The equation of state of the Hubbard model on the dimerized chain

Spin-½ electrons move on an infinite one-dimensional lattice with sites A and B in each cell. Each cell's bonds, with the far end's cell offset in brackets, are of two types:
  α (strong): A–B, with t = 1
  β (weak): B–A(1), with t = 0.3
Each site has two bonds.

  H = −Σ_bonds t T_ij + Σ_sites U d_i,

with T_ij = Σ_σ (c†_iσ c_jσ + h.c.), n_i = n_i↑ + n_i↓ and d_i = n_i↑ n_i↓. Here U = 12. Let e(n) be the ground-state energy per site at n electrons per site. What do bounds on it prove about the chemical potential, the charge gap at n = 1 and phase separation?

Bounds are rounded outwards (lower ones down, upper ones up), and the lines' intercepts down; a tiny safety margin can shift even round values. Percentages come from the printed numbers.

Lower bounds come from Anderson's argument. In a symmetry-averaged state equivalent terms have equal means, so one cell of H − μ Σ n_i has the same mean as any cluster operator h with the same total coefficient for each type of term. That mean is at least the lowest level of h over all particle numbers. All sites are equivalent. The coefficients are optimized on the sites A0 B0 A1 B1, and then on A0 B0 A1 B1 A2 B2 A3 B3, there with T_ij and S_i·S_j allowed on further pairs (S_i the spin at i), in 12 s a point. Sites are named by position, so B1 is site B of cell 1. Upper bounds are from matrix-product states of bond dimension up to 56. The gap between the two is given relative to the energy that the upper bound gains over uncorrelated sites, filled at random so as to minimize just the on-site terms.

At n = 1, with sites numbered from 1 as listed, the coefficients on four sites, at μ = 5.39, round to
  h = −(T_12 + T_34)/2 − 0.3 T_23 + 0.83(d_1 + d_4)/2 + 23.17(d_2 + d_3)/2 + 0.2(n_1 + n_4)/2 − 10.98(n_2 + n_3)/2.
With 0, 1, 2, … electrons the lowest levels are about 0.00, −5.83, −11.100, −11.106, −11.114, −10.49, −9.87, −4.00, 2.44. The proved minimum gives e ≥ [−11.1139 + 5.39 × 2]/2 ≥ −0.1670.

The table's other lower bounds, including all those on 8 sites, come from separate certificates that are not shown. Unless stated otherwise, what follows uses the better lower bound in each row. Each certificate holds at every density, as a line of slope μ below e(n).
n | lower bound, 4 sites | lower bound, 8 sites | upper bound | uncorrelated sites | gap | the better bound's line
1/6 | −0.2167 | −0.2125 | −0.2100 | 0 | 1.2% | −0.015 − 1.185n
1/4 | −0.3251 | −0.3089 | −0.3036 | 0 | 1.7% | −0.0507 − 1.033n
1/2 | −0.5352 | −0.5188 | −0.5175 | 0 | 0.25% | −0.3838 − 0.27n
3/4 | −0.4145 | −0.3928 | −0.3855 | 0 | 1.9% | −0.9373 + 0.726n
1 | −0.1670 | −0.1663 | −0.1661 | 0 | 0.12% | −6.1263 + 5.96n
7/6 | 1.6664 | 1.6775 | 1.6811 | 2.0000 | 1.1% | −11.3099 + 11.132n
5/4 | 2.5855 | 2.6072 | 2.6145 | 3.0000 | 1.9% | −11.4553 + 11.25n
Exactly, e(0) = 0 and e(2) = 12.

Since e is convex, its slopes on either side of n lie between those of any chords to a lower and a higher density. The best chords give:
  n = 1/6: μ ≥ (−0.2125 − 0)/(1/6) ≥ −1.28 and μ ≤ (−0.3036 + 0.2125)/(1/12) ≤ −1.09
  n = 1/4: μ ≥ (−0.3089 + 0.2100)/(1/12) ≥ −1.19 and μ ≤ (−0.5175 + 0.3089)/0.25 ≤ −0.83
  n = 1/2: μ ≥ (−0.5188 + 0.3036)/0.25 ≥ −0.87 and μ ≤ (−0.3855 + 0.5188)/0.25 ≤ 0.54
  n = 3/4: μ ≥ (−0.3928 + 0.5175)/0.25 ≥ 0.49 and μ ≤ (−0.1661 + 0.3928)/0.25 ≤ 0.91
  n = 1: μ ≥ (−0.1663 + 0.3855)/0.25 ≥ 0.87 and μ ≤ (1.6811 + 0.1663)/(1/6) ≤ 11.09
  n = 7/6: μ ≥ (1.6775 + 0.1661)/(1/6) ≥ 11.06 and μ ≤ (2.6145 − 1.6775)/(1/12) ≤ 11.25
  n = 5/4: μ ≥ (2.6072 − 1.6811)/(1/12) ≥ 11.11 and μ ≤ (12 − 2.6072)/0.75 ≤ 12.53
The charge gap at n = 1, the jump of the slope, is at most 11.09 − 0.87 = 10.22. Chords cannot show that it is positive.

If two densities coexist, e is linear between them. That rules out these pairs, and any that enclose them:
  0 and 1/4: mixed with weights 1/3 and 2/3, they have energy at least −0.2060, but e(1/6) ≤ −0.2100;
  1/6 and 1/2: mixed with weights 3/4 and 1/4, they have energy at least −0.2891, but e(1/4) ≤ −0.3036;
  1/4 and 3/4: mixed with weights 1/2 and 1/2, they have energy at least −0.3509, but e(1/2) ≤ −0.5175;
  1/2 and 1: mixed with weights 1/2 and 1/2, they have energy at least −0.3426, but e(3/4) ≤ −0.3855;
  3/4 and 7/6: mixed with weights 2/5 and 3/5, they have energy at least 0.8493, but e(1) ≤ −0.1661;
  1 and 5/4: mixed with weights 1/3 and 2/3, they have energy at least 1.6827, but e(7/6) ≤ 1.6811;
  7/6 and 2: mixed with weights 9/10 and 1/10, they have energy at least 2.7097, but e(5/4) ≤ 2.6145.

At a given μ the density minimizes e − μn. A line a + sn and a trial value Φ of e − μn then require a + (s − μ)n ≤ Φ.
  At μ = 1.5 the state with n = 1 reaches −1.6661, so n ≥ (−1.6661 + 0.9373)/(0.726 − 1.5) ≥ 0.94 and n ≤ (−1.6661 + 6.1263)/(5.96 − 1.5) ≤ 1.01.
  At μ = 4 the state with n = 1 reaches −4.1661, so n ≥ (−4.1661 + 0.9373)/(0.726 − 4) ≥ 0.98 and n ≤ (−4.1661 + 6.1263)/(5.96 − 4) ≤ 1.01.
  At μ = 6.5 the state with n = 1 reaches −6.6661, so n ≥ (−6.6661 + 6.1263)/(5.96 − 6.5) ≥ 0.99 and n ≤ (−6.6661 + 11.3099)/(11.132 − 6.5) ≤ 1.01.
  At μ = 9 the state with n = 1 reaches −9.1661, so n ≥ (−9.1661 + 6.1263)/(5.96 − 9) ≥ 0.99 and n ≤ (−9.1661 + 11.3099)/(11.132 − 9) ≤ 1.01.